A donor near a hard surface in a strong magnetic field

A unit charge sits at the origin, and the electron is kept to 0.5 < z by a hard wall, with no image forces. In effective atomic units the nonrelativistic electron has H = ½(p + A)² − 5000 − 1/r, with A = 5000(−y, x, 0), so B = 10000, and the lowest Landau level is at 0. In the 3D continuum, enclose E, the lowest level with L_z = −2.

Bounds, including those on constants and percentages, are rounded outwards (lower ones down, upper ones up), as are the least and greatest depths; even an exact value may get a small safety margin. Gaps and percentages come from the printed numbers.

Since 1/r ≤ 1/z, one-dimensional hydrogen gives E ≥ −1/2.

The Landau level n costs 10000n. Let Vₙ(z) be the attraction's element between levels 0 and n. A unit charge at the origin has V₀ = √5000·[(3 − 4ζ² + 4ζ⁴)g + 6ζ − 4ζ³]/8, with ζ = √5000·|z| and g = √π exp(ζ²) erfc ζ. That peaks at (3/8)√(5000π) ≤ 47, where (Vₙ/V₀)² = 1/12, 3/128 and 5/512 for n = 1, 2, 3, and falls as 1/|z| − 0.0003/|z|³. On n ≥ 1, a computed matrix norm gives 1/r ≤ 0.53n√B, so the attraction uses at most 0.53/√10000 ≤ 0.0054 of those levels' cost. Completing the square on them puts E between the lowest levels of the 1D wells V₀ and
  W = V₀ + Y/0.9946,  Y = Σ Vₙχₙ over all n ≥ 1.
Freezing z gives χₙ = Vₙ/(10000n), and Schur's test allows the smoothed χₙ = (10000n + ½p_z²)⁻¹Vₙ, taken on the whole line. The table's Y is summed from unrounded Vₙ.
z | axial attraction | V₀ | V₁ | V₂ | frozen Y | smoothed Y
0.5 | 2.00 | 2.00 | 0.00138 | 2.3e-6 | 1.9e-10 | 1.9e-10
0.505 | 1.98 | 1.98 | 0.00134 | 2.2e-6 | 1.8e-10 | 1.8e-10
0.51 | 1.96 | 1.96 | 0.00130 | 2.1e-6 | 1.7e-10 | 1.7e-10
0.52 | 1.92 | 1.92 | 0.00123 | 1.9e-6 | 1.5e-10 | 1.5e-10
0.54 | 1.85 | 1.85 | 0.00110 | 1.6e-6 | 1.2e-10 | 1.2e-10
0.6 | 1.67 | 1.67 | 7.99e-4 | 9.4e-7 | 6.4e-11 | 6.4e-11
0.9 | 1.11 | 1.11 | 2.37e-4 | 1.2e-7 | 5.6e-12 | 5.6e-12

The nodes of u″ = −q²u, q² = 2(depth + ε), count the levels below ε. Take ε = −0.282 with the frozen W's greatest depth in each step, and ε = −0.211 with V₀'s least. Start from u(0.5) = 0, and carry q and u′/u unrounded.
z | greatest | q | final u′/u | least | q | final u′/u
0.5 to 0.9 | 2 | 1.85 | 2.02 | 1.1 | 1.33 | 2.26
0.9 to 1.1 | 1.12 | 1.29 | 1.19 | 0.907 | 1.18 | 1.35
1.1 to 1.3 | 0.911 | 1.12 | 0.751 | 0.767 | 1.05 | 0.884
1.3 to 1.5 | 0.77 | 0.988 | 0.480 | 0.664 | 0.952 | 0.594
1.5 to 1.7 | 0.667 | 0.877 | 0.296 | 0.587 | 0.867 | 0.395
1.7 to 1.9 | 0.59 | 0.785 | 0.162 | 0.526 | 0.794 | 0.248
1.9 to 2.2 | 0.528 | 0.701 | 0.0117 | 0.454 | 0.697 | 0.0930
2.2 to 2.4 | 0.456 | 0.590 | −0.0580 | 0.416 | 0.640 | 0.0104
2.4 to 2.7 | 0.418 | 0.522 | −0.143 | 0.37 | 0.564 | −0.0857
2.7 to 3 | 0.372 | 0.424 | −0.206 | 0.332 | 0.492 | −0.163
3 to 3.4 | 0.334 | 0.322 | −0.270 | 0.293 | 0.405 | −0.245
3.4 to 3.9 | 0.295 | 0.161 | −0.328 | 0.256 | 0.300 | −0.332
3.9 to 4.6 | 0.257 | 0.224i | −0.379 | 0.217 | 0.110 | −0.443
4.6 to 5.7 | 0.218 | 0.358i | −0.406 | 0.174 | 0.272i | −0.692
Beyond 5.7 the depths 0.176 and 0 add a node if u′/u < −0.460 and −0.650. With 0 and 1 nodes, −0.282 ≤ E ≤ −0.211.

With fine steps, and χ₁ to χ_N smoothed and used in the trial f(z)(|0⟩ + Σχₙ|n⟩):
N | lower | upper | gap/binding | seconds
0 | −0.244511 | −0.244479 | 0.013% | 0.09
1 | −0.244511 | −0.244479 | 0.013% | 0.1
Relative gaps use the electron's binding energy at the best upper bound, 0.244479. The adiabatic approximation, which keeps V₀ alone, has its level between −0.244511 and −0.244479. So the fine steps account for a gap of at most 0.014%, and that approximation misses at most 0.014% of the binding. The binding energy is overstated 2.0 times by 1/r ≤ 1/z.

The adiabatic state has ⟨V₀⟩ ≈ 0.393, ⟨z⟩ ≈ 3.1 and √⟨z²⟩ ≈ 3.41 (uncertified), and rms distance from the axis √(6/10000) ≈ 0.0245.

Varying the wall's z:
wall's z | lower | upper
1 | −0.180368 | −0.180345
0 | −0.496962 | −0.496882
−0.2 | −4.68998 | −4.68932
−0.5 | −9.11741 | −9.11665
−1 | −9.51920 | −9.51847
−2 | −9.52600 | −9.52527